A sum of squares for a Heisenberg magnet on a graph of six sites and nine bonds

Site i has spin sᵢ and spin vector Sᵢ (ħ = 1). Enclose the lowest eigenvalue E₀ of
  (a) H = 4S₁·S₂ + 4S₁·S₃ + 4S₂·S₄ + 5S₂·S₅ + 5S₂·S₆ + 4S₃·S₄ + 5S₃·S₅ + 5S₃·S₆ + S₅·S₆, with all spins 1/2
  (b) H = 2S₁·S₂ + 2S₁·S₃ + 2S₂·S₄ + 3S₂·S₅ + 3S₂·S₆ + 2S₃·S₄ + 3S₃·S₅ + 3S₃·S₆ + 2S₅·S₆, with all spins 1/2

Bounds are rounded outwards (lower ones down, upper ones up). Percentages come from the rounded numbers as printed.

(a) The aim is to write the energy as a constant plus squares A†A, whose means cannot be negative. Write [i j] for 4Sᵢ·Sⱼ. For spins ½, [i j]² = 3 − 2[i j] and [i j][j k] + [j k][i j] = 2[i k]. H is unchanged by the site permutations (1 4), (2 3) and (5 6). Average the ground state over the group that these generate, and write ≃ between operators that then have equal means. Let K = 4H ≃ 16[1 2] + 20[2 5] + [5 6], and take
  A₁ = 10 + [1 3] + 2[3 4] + 2[3 5] + 2[3 6]
    A₁² = 139 + 18[1 3] + 32[3 4] + 32[3 5] + 32[3 6] + 4[1 4] + 4[1 5] + 4[1 6] + 8[4 5] + 8[4 6] + 8[5 6] ≃ 139 + 50[1 2] + 64[2 5] + 4[1 4] + 24[1 5] + 8[5 6]
Let W = 5A₁², and compare it with the energy term by term:
operator | coefficient in W | in 16K
[1 2] | 5·50 = 250 | 256
[2 5] | 5·64 = 320 | 320
[5 6] | 5·8 = 40 | 16
[1 4] | 5·4 = 20 | 0
[1 5] | 5·24 = 120 | 0
1 | 5·139 = 695 | 0
So 16K ≃ W − 695 + 6[1 2] − 24[5 6] − 20[1 4] − 120[1 5]. As ⟨W⟩ ≥ 0 and each bracket is −3 or 1, 4E₀ ≥ (−695 − 18 − 24 − 20 − 120)/16 = −877/16 = −54.8125.

For an upper bound, take the state with
  S₂ + S₃ (spin 1) and S₁ + S₄ + S₅ + S₆ (spin 2) coupled to spin 1 up, with scalar product −3 and ⟨S₁ᶻ⟩ = ⟨S₄ᶻ⟩ = ⟨S₅ᶻ⟩ = ⟨S₆ᶻ⟩ = 3/8, ⟨S₂ᶻ⟩ = ⟨S₃ᶻ⟩ = −1/4
In a group of sites at its largest spin p, Sᵢ acts as sᵢ/p times the group's spin, and an inner bond gives sᵢsⱼ. The moments follow from a rule: if spins p and q are coupled to total spin S with Sᶻ = S, the first has the mean z component [S(S+1) + p(p+1) − q(q+1)]/(2S + 2). This gives ⟨H⟩ = 4·(−3/8) + 4·(−3/8) + 4·(−3/8) + 5·(−3/8) + 5·(−3/8) + 4·(−3/8) + 5·(−3/8) + 5·(−3/8) + 1/4 = −53/4 = −13.25.

Hence −13.7032 ≤ E₀ ≤ −13.25, a gap of 3.4% of the trial energy's depth below the spectrum's mean (at 0). Numerically (uncertified) E₀ ≈ −13.2966, so the lower bound has 90% of the slack.

(b) Average as before. Let K = 4H ≃ 8[1 2] + 12[2 5] + 2[5 6], and take
  A₁ = 10 + [1 2] + 2[2 4] + 2[2 5] + 2[2 6]
    A₁² = 139 + 18[1 2] + 32[2 4] + 32[2 5] + 32[2 6] + 4[1 4] + 4[1 5] + 4[1 6] + 8[4 5] + 8[4 6] + 8[5 6] ≃ 139 + 50[1 2] + 64[2 5] + 4[1 4] + 24[1 5] + 8[5 6]
  A₂ = 3 − [3 4] − 2[4 5] − 2[4 6]
    A₂² = 36 − 8[3 4] − 20[4 5] − 20[4 6] + 4[3 5] + 4[3 6] + 8[5 6] ≃ 36 − 8[1 2] − 40[1 5] + 8[2 5] + 8[5 6]
Let W = 7A₁² + 4A₂²:
operator | in W | in 40K
[1 2] | 7·50 + 4·(−8) = 318 | 320
[2 5] | 7·64 + 4·8 = 480 | 480
[5 6] | 7·8 + 4·8 = 88 | 80
[1 4] | 7·4 = 28 | 0
[1 5] | 7·24 + 4·(−40) = 8 | 0
1 | 7·139 + 4·36 = 1117 | 0
So 40K ≃ W − 1117 + 2[1 2] − 8[5 6] − 28[1 4] − 8[1 5]. Thus 4E₀ ≥ (−1117 − 6 − 8 − 28 − 8)/40 = −29.175.

For an upper bound, take the state with
  S₁ + S₄ + S₅ + S₆ (spin 2) and S₂ + S₃ (spin 1) coupled to spin 1 up, with scalar product −3 and ⟨S₁ᶻ⟩ = ⟨S₄ᶻ⟩ = ⟨S₅ᶻ⟩ = ⟨S₆ᶻ⟩ = 3/8, ⟨S₂ᶻ⟩ = ⟨S₃ᶻ⟩ = −1/4
This gives ⟨H⟩ = 2·(−3/8) + 2·(−3/8) + 2·(−3/8) + 3·(−3/8) + 3·(−3/8) + 2·(−3/8) + 3·(−3/8) + 3·(−3/8) + 2·(1/4) = −7.

Hence −7.2938 ≤ E₀ ≤ −7, a gap of 4.2% of the trial energy's depth below the spectrum's mean (at 0). Numerically E₀ ≈ −7.0849, so the lower bound has 71% of the slack.